Ground-state conditions on ⟨X⟩ for the mixed-field Ising antiferromagnet on a bond-depleted simple cubic lattice, J = (1, 1, 1, 1), g = 1.2, h = 6

Spins 1/2 with Pauli matrices X, Y, Z sit on an infinite simple cubic lattice with 1/6 of its bonds removed. Its 3D cell has eight sites (A1 to A4, B1 to B4), and B1(−1,0,0) is B1 shifted by (−1,0,0) cells. Each cell's 20 bonds form four symmetry classes:
class 1, J₁ = 1: A1–B1, A1–B1(−1,0,0), A2–B4, A2–B4(−1,0,0), A3–B3, A3–B3(−1,0,0), A4–B2, A4–B2(−1,0,0) (making chains)
class 2, J₂ = 1: A1–A2(0,0,1), A1–A3(0,1,0), A2–A4(0,1,0), A3–A4(0,0,1) (making squares)
class 3, J₃ = 1: A1–A2, A1–A3, A2–A4, A3–A4 (making squares)
class 4, J₄ = 1: B1–B3, B1–B4, B2–B3, B2–B4 (making squares)
H = Σ J ZᵢZⱼ − h Σ Xᵢ − g Σ Zᵢ counts each bond once, with g = 1.2 and h = 6. Bound x(A), the mean of ⟨X⟩ over the A sites, from both sides, for every periodic state that has the least energy per site, e.

Bounds and ranges are rounded outwards (lower ends down, upper ends up). Widths and percentages come from the printed numbers.

Let z₁, z₂, z₃, z₄ be the means of ⟨ZZ⟩ over each class, x(A), x(B) those of ⟨X⟩ over each letter's sites and m(A), m(B) those of ⟨Z⟩ over each letter's sites. Then e = z₁ + 0.5 z₂ + 0.5 z₃ + 0.5 z₄ − 3x(A) − 3x(B) − 0.6 m(A) − 0.6 m(B). A ground state is stationary, ⟨[H, O]⟩ = 0 for any local O. It is also stable, ⟨P†[H, P]⟩ ≥ 0, as no local operator P can lower its energy (Bratteli–Kishimoto–Robinson). Both conditions are linear in the state, so they survive averaging over symmetries.

Call A1 site 0 and its neighbours B1, B1(−1,0,0), A2(0,0,1), A3(0,1,0), A2, A3 sites 1 to 6. Then
  [H, Z₀]/2i = 6Y₀
  [H, Y₀]/2i = 1.2 X₀ − 6Z₀ − X₀Z₁ − X₀Z₂ − X₀Z₃ − X₀Z₄ − X₀Z₅ − X₀Z₆
For P = aZ₀ + ibY₀, stability reads a²(6x(A)) + 2ab(6) + b²(1.2 m(A) + 6x(A) − 2z₁ − 2z₂ − 2z₃) ≥ 0 for all real a and b. In particular a = ±b gives 12x(A) + 1.2 m(A) − 2z₁ − 2z₂ − 2z₃ + 12 ≥ 0 and 12x(A) + 1.2 m(A) − 2z₁ − 2z₂ − 2z₃ − 12 ≥ 0.
Stationarity of Y₀Z₁, with equivalent strings merged, is
  −x(A) + 1.2 ⟨X₀Z₁⟩ + 6⟨Y₀Y₁⟩ − 6z₁ − ⟨X₀Z₁Z₂⟩ − 2⟨X₀Z₁Z₃⟩ − 2⟨X₀Z₁Z₅⟩ = 0.

Any state bounds e from above. These repeat a unit along the given cell vectors, perhaps with commuting or disjoint gates on top, so that interval arithmetic can evaluate them on the infinite lattice.
optimized unit | repeated by | e ≤
eight unentangled spins | (1,0,0) (0,1,0) (0,0,1) | −6.0661
eight spins with 20 commuting gates exp(−iθSᶻSᶻ), one a bond, in local axes | (1,0,0) (0,1,0) (0,0,1) | −6.1650
one 16-site cluster | (1,1,0) (1,0,1) (0,1,1) | −6.1388
one 16-site cluster joined by three 4-site gates | (2,0,0) (0,1,0) (0,0,1) | −6.1637

The matrix ⟨P†Q⟩ over any list of operators is positive semidefinite in every state. A ground state averaged over symmetries keeps its energy, so entries can be equated under translations and 16 point operations, and many vanish or coincide by spin symmetries and time reversal. Optimizing over the remaining entries, or moments, is a semidefinite program, whose dual certificate is verified in interval arithmetic. Lists are centred on A1 and B1, with 1 included, and reach is the sum of an operator's sites' distances from the centre, in bonds. This positivity uses X, Y, Z to reach 1 (21+15); H's own bond strings to reach 3 (32+20); other Pauli strings on bonds to reach 1 (48+32). Stability uses X, Y, Z to reach 1 (21+15); bond strings to reach 1 (54+36). The equations come from those short products O of two listed operators whose commutator needs no new moment. Each row minimizes and maximizes x(A), and also e where no trial energy is assumed.
row | constraints | moments | equations | x(A) | width, of the possible 2 | e | seconds for x(A)
1 | positivity, and e at most the unentangled state's | 558 | 0 | 0.799 to 1.000 | 10% | ≥ −6.2045 | 0.5
2 | positivity, and e at most the best trial state's | 558 | 0 | 0.883 to 0.991 | 5.4% | ≥ −6.2045 | 0.5
3 | positivity and stationarity, with no trial state | 558 | 27 | −0.934 to 0.986 | 96% | −6.2009 to 6.4941 | 0.4
4 | row 3, and stability for P on one site | 558 | 27 | 0.887 to 0.983 | 4.8% | −6.2009 to −6.0668 | 0.4
5 | row 3, and stability for sums of one-site operators | 663 | 51 | 0.943 to 0.978 | 1.8% | −6.1879 to −6.1553 | 0.6
6 | row 5, with bond strings in those sums | 1334 | 141 | 0.952 to 0.978 | 1.3% | −6.1855 to −6.1644 | 3
7 | row 6 without stationarity | 1334 | 0 | 0.948 to 0.978 | 1.5% | −6.1882 to −6.1635 | 3
8 | row 6, and e at most the best trial state's | 1334 | 141 | 0.952 to 0.978 | 1.3% | ≥ −6.1855 | 3
9 | row 8 with longer lists | 3474 | 187 | 0.969 to 0.975 | 0.30% | ≥ −6.1720 | 48

A row inherits any bound of a row whose constraints it includes, where that is tighter than its own solve gave. Row 9 takes X, Y, Z to reach 3 (189+132) for positivity. The trial energy alone (row 2) leaves a window of 0.108, stability and stationarity alone (row 6) leave 0.026, and together (row 8) they leave 0.026. With no wavefunction at all, the conditions prove e ≤ −6.1644, which beats the unentangled state but not the best one.

The rows' certificates aren't printed. Row 9 gives the best lower bound on e, and a trial state the best upper one. So −6.1720 ≤ e ≤ −6.1650, which is 0.0989 to 0.1059 below the unentangled state's −6.0661. Diagonalizing 16 sites with periods (1,1,0) (1,0,1) (0,1,1) gives an uncertified −6.1804, which the lower bound rules out for the infinite lattice.
The result is 0.969 ≤ x(A) ≤ 0.975, from row 9. The unentangled state has 0.996, which is ruled out, and the best trial state has 0.977, which is ruled out. Row 8 also bounds other symmetry-averaged means:
mean | proved range
z₁ | −0.105 to −0.061
z₂ | −0.131 to −0.058
z₃ | −0.131 to −0.060
ZZ on A1–A4 (2 steps apart) | −0.042 to 0.109
ZZ on A1–B3 (2 steps apart) | −0.017 to 0.083

At other fields, row 6 needs no trial state to give:
h | x(A) | e | width of e's range, relative to its lower end
2 | 0.360 to 0.891 | −2.9520 to −2.3200 | 21%
4 | 0.774 to 0.957 | −4.3171 to −4.2204 | 2.2%
8 | 0.979 to 0.986 | −8.1391 to −8.1310 | 0.10%
10 | 0.987 to 0.991 | −10.1132 to −10.1091 | 0.041%
14 | 0.994 to 0.995 | −14.0835 to −14.0819 | 0.011%